Temple's bound for LiH₈¹⁰⁺ as a centred tetrahedron with a larger concentric inverted tetrahedron

Nucleus 1 (charge 3) is at the origin; nuclei 2–5 (charge 1) are 1.2 from the origin along (1,1,1), (1,−1,−1), (−1,1,−1) and (−1,−1,1); nuclei 6–9 (charge 1) are 1.8 from the origin along (−1,−1,−1), (−1,1,1), (1,−1,1) and (1,1,−1). They are held fixed. An electron in ℝ³, at distances r₁, …, r₉ from them, has H = −½Δ − 3/r₁ − 1/r₂ − … − 1/r₉ in atomic units. We enclose its ground energy E from a trial function's mean ⟨H⟩ and variance σ².

Bounds are rounded outwards (lower ones down, upper ones up), and gaps come from the printed numbers. Each basis's ⟨H⟩ and Eckart's numerator are rounded up, and ρ and Eckart's denominator down.

The point group Td makes the sites within {2–5} and {6–9} equivalent. The distances, which the sums use unrounded, are
site | to 1 | to 2–5 | to 6–9 | others' charge/distance, summed | ⟨H⟩ in its 1s orbital
1 | – | 1.2 (×4) | 1.8 (×4) | 5.56 | −10.0
2 | 1.2 | 1.96 (×3) | 1.8 (×3), 3 | 6.03 | −5.81
6 | 1.8 | 1.8 (×3), 3 | 2.94 (×3) | 4.69 | −4.92

The ground state has no node, so the group leaves it unchanged, and all trial functions below are invariant too. If ρ is at most the next level of that symmetry, then ⟨(H−E)(H−ρ)⟩ ≥ 0, so E ≥ ⟨H⟩ − σ²/(ρ − ⟨H⟩) once ⟨H⟩ < ρ. Birman–Schwinger with N Sturmian shells on each of the 9 sites and a bounded tail certifies these floors under the first three such levels:
N | lowest | second | third | time
2 | −16.1 | −9.70 | −9.38 | 30 ms
4 | −11.3 | −6.73 | −4.91 | 20 ms
6 | −10.4 | −6.12 | −4.16 | 30 ms
8 | −10.2 | −5.97 | −4.00 | 50 ms
12 | −10.1 | −5.90 | −3.95 | 0.2 s
20 | −10.07 | −5.870 | −3.930 | 3.5 s
So take ρ = −5.87.

As a first trial function u, add up
4e^(−r₁²) + 10e^(−5r₁²) + 7e^(−30r₁²).
With T = −½Δ and V = T − H, normalized u has ⟨T⟩ = 3.92, ⟨V⟩ = 13.90, ‖Tu‖² = 59.9, 2⟨Tu,Vu⟩ = 203.5 and ⟨V²⟩ = 259.0. So ⟨H⟩ is in [−9.98, −9.97] and σ² = ‖Hu‖² − ⟨H⟩² ≈ 59.9 − 203.5 + 259.0 − 99.6, from unrounded integrals, is at most 15.9, which gives E ≥ −9.98 − 15.9/4.1 ≥ −13.9.

Now give each site Gaussians with exponents 0.25×2.5ʲ, j = 0–31 for s, 1–10 for p, 1–6 for d and 2–4 for f, and keep their combinations of that symmetry; the interval integrals take 31 s. Temple uses the Ritz vector, and Lehmann's bound is Temple's maximized over the basis, which grows in j or in angular momentum, whichever gives the smaller σ². The split is the percentage of σ² within 0.04 of a site, from 0.04 to 0.4, and beyond 0.4 (uncertified).
basis | size | ⟨H⟩ | σ² ≤ | split | Temple | Lehmann | its gap/(−E)
s, j≤3 | 12 | −9.702 | 21.6 | 42/52/6 | −15.34 | −10.49 | 7.8%
s, j≤6 | 21 | −10.040 | 14.2 | 89/11/<1 | −13.45 | −10.24 | 2.0%
s, j≤10 | 33 | −10.0498 | 2.78 | 99/1/<1 | −10.715 | −10.126 | 0.76%
s, j≤15 | 48 | −10.0498 | 0.309 | 94/3/3 | −10.124 | −10.087 | 0.37%
s, j≤20 | 63 | −10.0498 | 0.0488 | 62/18/20 | −10.062 | −10.061 | 0.11%
s, j≤25 | 78 | −10.04987 | 0.0225 | 17/39/44 | −10.0553 | −10.0545 | 0.046%
sp, j≤25 | 98 | −10.05057 | 0.00782 | 42/17/41 | −10.0525 | −10.0522 | 0.016%
spd, j≤25 | 110 | −10.050688 | 0.00439 | 70/7/23 | −10.05174 | −10.05163 | 0.0094%
spd, j≤31 | 128 | −10.050688 | 0.00165 | 19/20/61 | −10.05109 | −10.05100 | 0.0031%
spdf, j≤31 | 143 | −10.0507168 | 0.000507 | 47/19/34 | −10.050839 | −10.050810 | 0.00093%
In the last row Temple's bound is 0.000507/4.18 ≈ 0.00012 under ⟨H⟩, and beats the Sturmian floor −10.07.

Raising the top exponent from 2384 to 232831 divides σ² by 9.0 and lifts Temple's bound by 0.59, while the unrounded ⟨H⟩ moves by 4×10⁻⁵. A missing cusp costs variance in proportion to (charge × ψ)² at the site. The best ψ has |ψ| = 2.9 at {1}, |ψ| = 0.12 at {2–5} and |ψ| = 0.016 at {6–9}, which, counting every site, predicts shares of 100%, <1% and <1%; within 0.04 of the sites, the row s, j≤10 has 100%, <1% and <1%. In the row s, j≤6, Lehmann's vector cuts Temple's error, measured from −10.0507168, 18-fold although only 27% of it is the wanted state; 73% is the last row's second Ritz state, at −5.86.

Leaving out some of the 143 functions moves the two unrounded bounds as follows:
left out | ⟨H⟩ rises by | Lehmann falls by
j>10 | 4.4×10⁻⁵ | 0.048
exponents up to 0.625 | 5.8×10⁻⁵ | 2.5×10⁻⁵
p | 0.00025 | 0.0011
d | 4.1×10⁻⁵ | 0.00028
f | 2.8×10⁻⁵ | 0.00018
those on {1} | 0.75 | 0.16
those on {2–5} | 0.0012 | 0.0029
those on {6–9} | 7.5×10⁻⁵ | 0.00011

With ρ = −9.7 from N = 2, Temple's last gap would be 0.0014 in place of 0.00012. Lehmann's method with two levels under ρ = −3.93 gives E ≥ −10.050780. Its floor for the second level of this symmetry, with the second Ritz value, puts that level in [−5.861336, −5.861252], which is [4.18938, 4.18953] above E. By Eckart's inequality, at most (⟨H⟩ − E)/(ρ − E) ≤ 6.4×10⁻⁵/4.18 ≤ 1.6×10⁻⁵ of the last Ritz vector's squared norm lies outside the true state. Altogether −10.05078 ≤ E ≤ −10.0507168.